Tl²⁺ with a weaker or stronger exclusion principle

The thallium ion Tl²⁺ has 79 electrons and a fixed nucleus, with H = Σᵢ(−½∇ᵢ² − 81/rᵢ) + W (continuum, nonrelativistic, atomic units), where W sums 1/rᵢⱼ over 3081 pairs. Suppose that the electrons were fermions with g spin states: g = 2 is the real case, and g = 79 has the same lowest energy as bosons. Bound the lowest energy E(g) for g = 1, 2, 3, 6, 12 and 79.

Bounds on energies and on their ratios are rounded outwards (lower ones down, upper ones up). Gaps and percentages come from the printed numbers.

Without W, shell n holds gn² particles at −3280.5/n²:

g | shell populations | Σ 1/(2n²) | E(g) ≥
1 | 1, 4, 9, 16, 25, 24 | 17/6 | −18590
2 | 2, 8, 18, 32, 19 | 219/50 | −28738
3 | 3, 12, 27, 37 | 181/32 | −37111
6 | 6, 24, 49 | 157/18 | −57227
12 | 12, 48, 19 | 235/18 | −85658
79 | 79 | 79/2 | −259160

Smearing the 79 electrons to Gaussians of width s lowers their repulsion, and their difference from a screening charge (charges q shaped like exp(−r²/a²)) has a positive Coulomb energy. Dropping that square gives Onsager's inequality W ≥ Σᵢu(rᵢ) − D, with u(r) = maxₛ[Σq erf(r/√(a² + s²))/r − 1/(√(2π)s)] and D = ΣΣqq′/√(π(a² + a′²)). That leaves independent electrons, whose lowest levels we add up. This holds for every g, with g(2l + 1) places in each level of −½∇² − 81/r + u.

For g = 1, (q, a) = (3.7, 0.042), (14.8, 0.15), (33.5, 0.48), (25.5, 1.4) gives D ≤ 4659.80 and, per electron, the lower bounds 1s −3007.11, 2s −584.47, 2p³ −576.03, 3s −176.36, 3p³ −171.29, 3d⁵ −161.26, 4s −58.67, 4p³ −55.83, 4d⁵ −50.28, 4f⁷ −42.28, 5s −18.71, 5p³ −17.21, 5d⁵ −14.31, 5f⁷ −10.21, 6s −5.56, 5g⁹ −5.21, 6p³ −4.87, 6d⁵ −3.59, 6f⁷ −1.95, 7s −1.70, 7p³ −1.45, 7d⁴ −1.06, so E(1) ≥ −7912.03 − 4659.80 ≥ −12572. Hartree–Fock for 1s 2s 2p³ 3s 3p³ 3d⁵ 4s 4p³ 4d⁵ 4f⁷ 5s 5p³ 5d⁵ 5f⁷ 5g⁹ 6s 6p³ 6d⁵ 6f⁷ 7s 7p³ 7d⁴ gives E(1) ≤ −12411.

For g = 2, (q, a) = (3.9, 0.027), (15.1, 0.099), (34.4, 0.31), (24.9, 0.91) gives D ≤ 7462.64 (the unrounded sum of self-energies near 225, 919, 1523, 272 and cross terms near 648, 486, 120, 1801, 463, 1005) and, per electron, the lower bounds 1s² −2857.98, 2s² −485.36, 2p⁶ −468.84, 3s² −117.32, 3p⁶ −109.12, 3d¹⁰ −93.42, 4s² −27.08, 4p⁶ −23.42, 4d¹⁰ −16.55, 4f¹⁴ −7.19, 5s² −5.31, 5p⁶ −4.04, 5d¹⁰ −1.96, 6s −1.29, so E(2) ≥ −11839.87 − 7462.64 ≥ −19303. Hartree–Fock for [Xe] 4f¹⁴ 5d¹⁰ 6s gives E(2) ≤ −18961.

For g = 3, (q, a) = (2.7, 0.017), (10.8, 0.058), (28.6, 0.17), (34.3, 0.58) gives D ≤ 9425.53 and, per electron, the lower bounds 1s³ −2744.54, 2s³ −421.45, 2p⁹ −398.14, 3s³ −88.62, 3p⁹ −78.56, 3d¹⁵ −59.56, 4s³ −17.84, 4p⁹ −14.17, 4d¹⁵ −7.76, 5s³ −3.69, 5p⁷ −2.85, so E(3) ≥ −15276.00 − 9425.53 ≥ −24702. Hartree–Fock for 1s³ 2s³ 2p⁹ 3s³ 3p⁹ 3d¹⁵ 4s³ 4p⁹ 4d¹⁵ 5s³ 5p⁷ gives E(3) ≤ −24206.

For g = 6, (q, a) = (4.5, 0.014), (20.1, 0.057), (34.1, 0.2), (19.5, 0.42) gives D ≤ 15298.81 and, per electron, the lower bounds 1s⁶ −2482.12, 2s⁶ −291.37, 2p¹⁸ −253.53, 3s⁶ −32.85, 3p¹⁸ −21.57, 3d²⁵ −3.23, so E(6) ≥ −21870.59 − 15298.81 ≥ −37170. Hartree–Fock for 1s⁶ 2s⁶ 2p¹⁸ 3s⁶ 3p¹⁸ 3d²⁰ 4s⁵ gives E(6) ≤ −36269.

For g = 12, (q, a) = (5.9, 0.011), (8.7, 0.03), (41.4, 0.084), (21.9, 0.35) gives D ≤ 24448.99 and, per electron, the lower bounds 1s¹² −2116.23, 2s¹² −151.62, 2p³⁶ −99.34, 3s¹² −11.84, 3p⁷ −4.66, so E(12) ≥ −30965.14 − 24448.99 ≥ −55415. Hartree–Fock for 1s¹² 2s¹² 2p³⁶ 3s¹² 3p⁷ gives E(12) ≤ −53827.

For g = 79, (q, a) = (3.4, 0.0064), (19.9, 0.013), (39, 0.025), (16.5, 0.05) gives D ≤ 102879.21 (the unrounded sum of self-energies near 721, 12153, 24272, 2172 and cross terms near 5269, 5798, 1256, 31079, 7172, 12989) and, per electron, the lower bounds 1s⁷⁹ −431.07, so E(79) ≥ −34054.53 − 102879.21 ≥ −136934. Hartree–Fock for 1s⁷⁹ gives E(79) ≤ −130291. By hand, 79 copies of exp(−ζr) with ζ = 81 − 5 × 78/16 = 56.625 give −79ζ²/2 ≤ −126652.

Each gap, split by evaluating the steps in the determinant, against its exchange and self-interaction energy X (uncertified):

g | gap | gap/upper bound's size | smearing loss | dropped square | the rest | X | gap/X
1 | 161 | 1.3% | 59 | 101 | 1 | 278 | 0.58
2 | 342 | 1.8% | 148 | 191 | 3 | 352 | 0.97
3 | 496 | 2.0% | 219 | 273 | 4 | 399 | 1.2
6 | 901 | 2.5% | 392 | 503 | 6 | 506 | 1.8
12 | 1588 | 3.0% | 672 | 904 | 12 | 654 | 2.4
79 | 6643 | 5.1% | 2523 | 4060 | 60 | 1295 | 5.1

Thomas–Fermi theory would make E proportional to g^(2/3), which ratios of the bounds can test.

g | (g/2)^(2/3) | E(g)/E(2), certified | that scaling is
1 | 0.630 | 0.642 to 0.664 | too small
3 | 1.310 | 1.254 to 1.303 | too large
6 | 2.080 | 1.878 to 1.961 | too large
12 | 3.302 | 2.788 to 2.923 | too large
79 | 11.598 | 6.749 to 7.222 | too large

So the exclusion principle costs Tl²⁺ between 110988 and 117973 hartree.